A particle in a polyomino of 13 squares

· A · · ·
B C D · ·
E F G H ·
I J K L M

A to M are unit squares. Bound the lowest eigenvalue λ of the continuum −∇² in the lettered region, with ψ = 0 on its walls. Which shared edges matter most to the lower bound?

Bounds are rounded outwards (lower ones down, upper ones up). Gaps, losses and percentages come from the printed bounds.

Enlarging the region lowers λ, so the enclosing 5×4 box gives λ ≥ π²(1/25 + 1/16) ≥ 1.011. Rounding it into a disc of the same area 13 also lowers it (Faber–Krahn), so λ ≥ 2.4048²π/13 ≥ 1.397. Along a wall-to-wall chord of length ℓ, the kinetic energy is at least π²/ℓ² per unit probability. Summed over the axis-parallel chords through a point, 1/ℓ² is 1/25 + 1/16 = 41/400 in J; 1/16 + 1/16 = 1/8 in F; 1/25 + 1/9 = 34/225 in I and K; 1/16 + 1/9 = 25/144 in C, E and G; 1/9 + 1/9 = 2/9 in B and D; 1/25 + 1/4 = 29/100 in L; and no less in A, H and M. So λ ≥ 41π²/400 ≥ 1.011.

The inscribed 3×3 rectangle BCDEFGIJK gives λ ≤ 2π²/9 ≤ 2.194. A better trial state mixes the normalized ground states of two rectangles, each extended by zero: u₁ on BCDEFGIJK (3×3, level 2.194) and u₂ on EFGHIJKL (4×2, level 3.085). Where they overlap, (∫uᵢuⱼ, ∫∇uᵢ·∇uⱼ) is (0.722, 1.24) for u₁u₂. These are rounded to the safe side, and ψ = 10u₁ + 3u₂ has ∫ψ² ≥ 152.32 and ∫|∇ψ|² ≤ 321.565, so λ ≤ 2.112.

Hersch's method gives each shared edge its own number p, and adds p∫ψ² over that edge to the energy on one side and −p∫ψ² on the other, which changes nothing in total. Each square then separates into intervals with these Robin coefficients at their ends (∞ at walls), and λ is at least the lowest square's level. The table gives each interval's two coefficients and its ground state, with rounded constants and coordinates measured within the square, and adds up the exact levels, each rounded down.

square | x ends: ground state | y ends: ground state | level ≥
A | (∞, ∞): sin(πx) | (−2.86, ∞): sinh(2.84(1−y)) | 9.869 − 8.069 = 1.800
B | (∞, −0.92): sin(0.486x) | (−0.41, ∞): sin(1.26(1−y)) | 0.236 + 1.575 = 1.811
C | (0.92, 0.5): cos(1.11x − 0.69) | (−0.47, 2.86): sin(0.756(1−y) + 0.26) | 1.238 + 0.571 = 1.809
D | (−0.5, ∞): sin(1.17(1−x)) | (−0.84, ∞): sin(0.682(1−y)) | 1.358 + 0.464 = 1.822
E | (∞, −0.7): sin(0.921x) | (0.64, 0.41): cos(0.977y − 0.58) | 0.847 + 0.954 = 1.801
F | (0.7, 0.22): cos(0.900x − 0.66) | (0.61, 0.47): cos(0.993y − 0.55) | 0.810 + 0.985 = 1.795
G | (−0.22, 1.36): sin(0.776(1−x) + 0.52) | (0.51, 0.84): cos(1.09y − 0.44) | 0.602 + 1.193 = 1.795
H | (−1.36, ∞): sinh(1.08(1−x)) | (0.27, ∞): sin(1.73(1−y)) | −1.161 + 2.978 = 1.817
I | (∞, −0.72): sin(0.891x) | (∞, −0.64): sin(1.00y) | 0.794 + 1.005 = 1.799
J | (0.72, 0.12): cos(0.846x − 0.71) | (∞, −0.61): sin(1.04y) | 0.715 + 1.082 = 1.797
K | (−0.12, 0.78): cos(0.679x + 0.17) | (∞, −0.51): sin(1.15y) | 0.461 + 1.333 = 1.794
L | (−0.78, 2.86): sinh(0.299(1−x) + 0.10) | (∞, −0.27): sin(1.38y) | −0.090 + 1.896 = 1.806
M | (−2.86, ∞): sinh(2.84(1−x)) | (∞, ∞): sin(πy) | −8.069 + 9.869 = 1.800

Hence λ ≥ 1.794, set by K. Subdividing tightens this. Each row below uses the optimal p on its grid for the lower bound, and Rayleigh–Ritz with piecewise biquadratic functions for the upper one. Graded parts grow as 1:3:5:… from both ends.

parts per side | numbers p | functions | lower | upper | gap/upper | time
1 | 17 | 35 | 1.801 | 1.899 | 5.2% | 5 ms
2 equal | 86 | 173 | 1.834 | 1.888 | 2.9% | 10 ms
4 equal | 380 | 761 | 1.858 | 1.884 | 1.4% | 30 ms
8 equal | 1592 | 3185 | 1.870 | 1.882 | 0.64% | 0.1 s
8 graded | 1592 | 3185 | 1.8751 | 1.8807 | 0.30% | 0.1 s
16 graded | 6512 | 13025 | 1.8789 | 1.8805 | 0.085% | 0.7 s

The certificate's 1.794 closes 82% of the gap between Faber–Krahn's 1.397 and the upper bound 1.8805.

The undivided squares give 1.801 with optimal p. Here one edge at a time is held at p = 0, a plain Neumann cut, and the others are re-optimized.

edge | size of its best p | λ ≥ | loss
A–C | 2.86 | 1.595 | 0.206
G–H | 1.36 | 1.622 | 0.179
E–F | 0.70 | 1.670 | 0.131
D–G | 0.85 | 1.670 | 0.131
F–J | 0.61 | 1.682 | 0.119
B–C | 0.93 | 1.710 | 0.091
C–F | 0.48 | 1.715 | 0.086
G–K | 0.50 | 1.736 | 0.065
C–D | 0.50 | 1.760 | 0.041
I–J | 0.72 | 1.767 | 0.034
K–L | 0.79 | 1.771 | 0.030
E–I | 0.64 | 1.774 | 0.027
F–G | 0.22 | 1.775 | 0.026
L–M | 2.86 | 1.778 | 0.023

No other edge costs more than the last row.